Ground-state bootstrap of a ring of double wells

On the whole of ℝ⁴, with ħ = 1, H = ½(p_x² + p_y² + p_z² + p_w²) + V and
  V = −(x² + y² + z² + w²) + 0.25(x⁴ + y⁴ + z⁴ + w⁴) + [(x² − w²)² + (x² − y²)² + (y² − z²)² + (z² − w²)²].
Bound the ground energy E₀ on both sides.

Bounds, including derived ones, are rounded outwards (lower ones down, upper ones up). Widths and growth factors come from the printed numbers, and keep two significant digits.

Expanded, V = 2.25x⁴ − 2x²y² − 2x²w² + 2.25y⁴ − 2y²z² + 2.25z⁴ − 2z²w² + 2.25w⁴ − x² − y² − z² − w². The ground state is invariant under w → −w, z → −z, y → −y, x → −x, (y, w) → (w, y), (x, z) → (z, x) and (x, y, z, w) → (y, x, w, z). The partial derivatives of V are
  V_x = 9x³ − 4xy² − 4xw² − 2x
  V_y = −4x²y + 9y³ − 4yz² − 2y
  V_z = −4y²z + 9z³ − 4zw² − 2z
  V_w = −4x²w − 4z²w + 9w³ − 2w
Stationarity, ⟨[H, O]⟩ = 0, gives
  O = xp_x: ⟨p_x²⟩ = 9⟨x⁴⟩ − 4⟨x²y²⟩ − 4⟨x²w²⟩ − 2⟨x²⟩
So E₀ = ⟨ε⟩, with ε = 6.75x⁴ − 6x²y² − 6x²w² + 6.75y⁴ − 6y²z² + 6.75z⁴ − 6z²w² + 6.75w⁴ − 2x² − 2y² − 2z² − 2w².

Every state has ⟨O†O⟩ ≥ 0, and the ground state also has ⟨O†[H, O]⟩ ≥ 0, as O cannot lower its energy. For O = ∂_x + W, with a polynomial W, these are ⟨P⟩ ≥ 0 and ⟨N⟩ ≥ 0, where
  P = xV_x + W² − W_x, N = ½V_xx − 2WV_x + 0.5|∇W|², and likewise in the other variables.

From below:
  O = ∂_x + 0.2x: P₁ = 9x⁴ − 4x²y² − 4x²w² − 1.96x² − 0.2
  O = ∂_y + 0.2y: P₂ = −4x²y² + 9y⁴ − 4y²z² − 1.96y² − 0.2
  O = ∂_z + 0.2z: P₃ = −4y²z² + 9z⁴ − 4z²w² − 1.96z² − 0.2
  O = ∂_w + 0.2w: P₄ = −4x²w² − 4z²w² + 9w⁴ − 1.96w² − 0.2
  ε − 0.5P₁ − 0.5P₂ − 0.5P₃ − 0.5P₄ = 2.25x⁴ − 2x²y² − 2x²w² + 2.25y⁴ − 2y²z² + 2.25z⁴ − 2z²w² + 2.25w⁴ − 1.02x² − 1.02y² − 1.02z² − 1.02w² + 0.4
This equals −4 + vᵀGv, where the positive pivots of G's Gaussian elimination show that it is a sum of squares:
  v = (w², z², y², x², 1), G = [2.25, −1, 0, −1, −0.51; −1, 2.25, −1, 0, −0.51; 0, −1, 2.25, −1, −0.51; −1, 0, −1, 2.25, −0.51; −0.51, −0.51, −0.51, −0.51, 4.4], pivots ≈ 2.3, 1.8, 1.7, 0.78, 0.24
Hence E₀ ≥ −4.

From above:
  O = ∂_x + 7.1x: N₅ = −127.8x⁴ + 56.8x²y² + 56.8x²w² + 41.9x² − 2y² − 2w² + 24.205
  O = ∂_y + 7.1y: N₆ = 56.8x²y² − 127.8y⁴ + 56.8y²z² − 2x² + 41.9y² − 2z² + 24.205
  O = ∂_z + 7.1z: N₇ = 56.8y²z² − 127.8z⁴ + 56.8z²w² − 2y² + 41.9z² − 2w² + 24.205
  O = ∂_w + 7.1w: N₈ = 56.8x²w² + 56.8z²w² − 127.8w⁴ − 2x² − 2z² + 41.9w² + 24.205
  −ε − 0.053N₅ − 0.053N₆ − 0.053N₇ − 0.053N₈ = 0.0234x⁴ − 0.0208x²y² − 0.0208x²w² + 0.0234y⁴ − 0.0208y²z² + 0.0234z⁴ − 0.0208z²w² + 0.0234w⁴ − 0.0087x² − 0.0087y² − 0.0087z² − 0.0087w² − 5.13146
This equals −5.3 + vᵀGv:
  v = (w², z², y², x², 1), G = [0.0234, −0.0104, 0, −0.0104, −0.00435; −0.0104, 0.0234, −0.0104, 0, −0.00435; 0, −0.0104, 0.0234, −0.0104, −0.00435; −0.0104, 0, −0.0104, 0.0234, −0.00435; −0.00435, −0.00435, −0.00435, −0.00435, 0.16854], pivots ≈ 0.023, 0.019, 0.018, 0.0081, 0.14
Hence E₀ ≤ 5.3.

Give weight 1 to x, y, z and w and weight 2 to each momentum. Both conditions, for all O up to a total weight, and stationarity, for products of two such O, form a semidefinite program in the moments. Its least and greatest ⟨H⟩ bound E₀, and its duals are checked exactly. The width between the bounds is relative to the zero-point energy, E₀ − min V ≈ 5.83.

constraints | free moments | lower | upper | width | seconds
⟨V⟩ with position moments only | 4 | −4.0001 | none | — | 0.06
weight 2, without ⟨O†[H, O]⟩ ≥ 0 | 4 | −3.76 | none | — | 0.2
weight 2 (19 operators) | 4 | −3.76 | 5.14 | 1.5 | 0.2
weight 3 (55 operators) | 10 | 1.71 | 3.56 | 0.32 | 0.7
weight 4 (140 operators) | 22 | 1.8236 | 2.07 | 0.042 | 2
weight 5 (316 operators) | 43 | 1.82979 | 1.8357 | 0.0010 | 4
weight 6 (660 operators) | 80 | 1.830317 | 1.83044 | 2.1×10⁻⁵ | 16
weight 7 (1284 operators) | 143 | 1.8303346 | 1.83033737 | 4.8×10⁻⁷ | 97

Trial states give E₀ ≤ 1.892 (Hartree product) and E₀ ≤ 1.8303376 (26 oscillator states a variable). The bootstrap's upper bound passes the first at weight 5.

With constraints left out at weight 5, each bound's distance from the opposite end of the best interval, [1.8303346, 1.83033737], grows by the factor in brackets:

restriction | lower | upper
momenta appear in no product | 1.72 (×200) | 4.78 (×550)
no O above weight 2 mixes three variables | 1.82954 (×1.5) | 1.845 (×2.7)
⟨O†O⟩ only without momenta | 1.72 (×200) | 2.21 (×71)
⟨O†[H, O]⟩ ≥ 0 only to weight 4, stationarity kept | 1.8236 (×12) | 2.07 (×45)
⟨O†O⟩ only to weight 4 | 1.8286 (×3.2) | 1.868 (×7.0)

The same constraints bound other means. The further columns are uncertified.

mean of | certified at weight 5 | a loose optimum at weight 2, without ⟨O†[H, O]⟩ ≥ 0 | Hartree product state
x² | [0.3521, 0.3545] | 2.059 | 0.33
x²y² | [0.1433, 0.1466] | 4.24 | 0.11
y²w² | [0.1302, 0.1336] | 4.24 | 0.11
x⁴ | [0.2996, 0.3032] | 4.239 | 0.27
p_x² | [0.8452, 0.8478] | 0.12 | 0.85

The loose optimum has ⟨x⁴⟩/⟨x²⟩² = 1.00, as if |x| took a single value, while the true ratio is in [2.384, 2.446]. The variance of x is at least 0.352, so the dipole sum rule makes its polarizability at least 4 × 0.352² ≥ 0.495. The harmonic approximation min V + ½Σω, with min V ≈ −4 and ω ≈ 2, 6.00, 6, 8.25, gives 7.125, which is provably too high.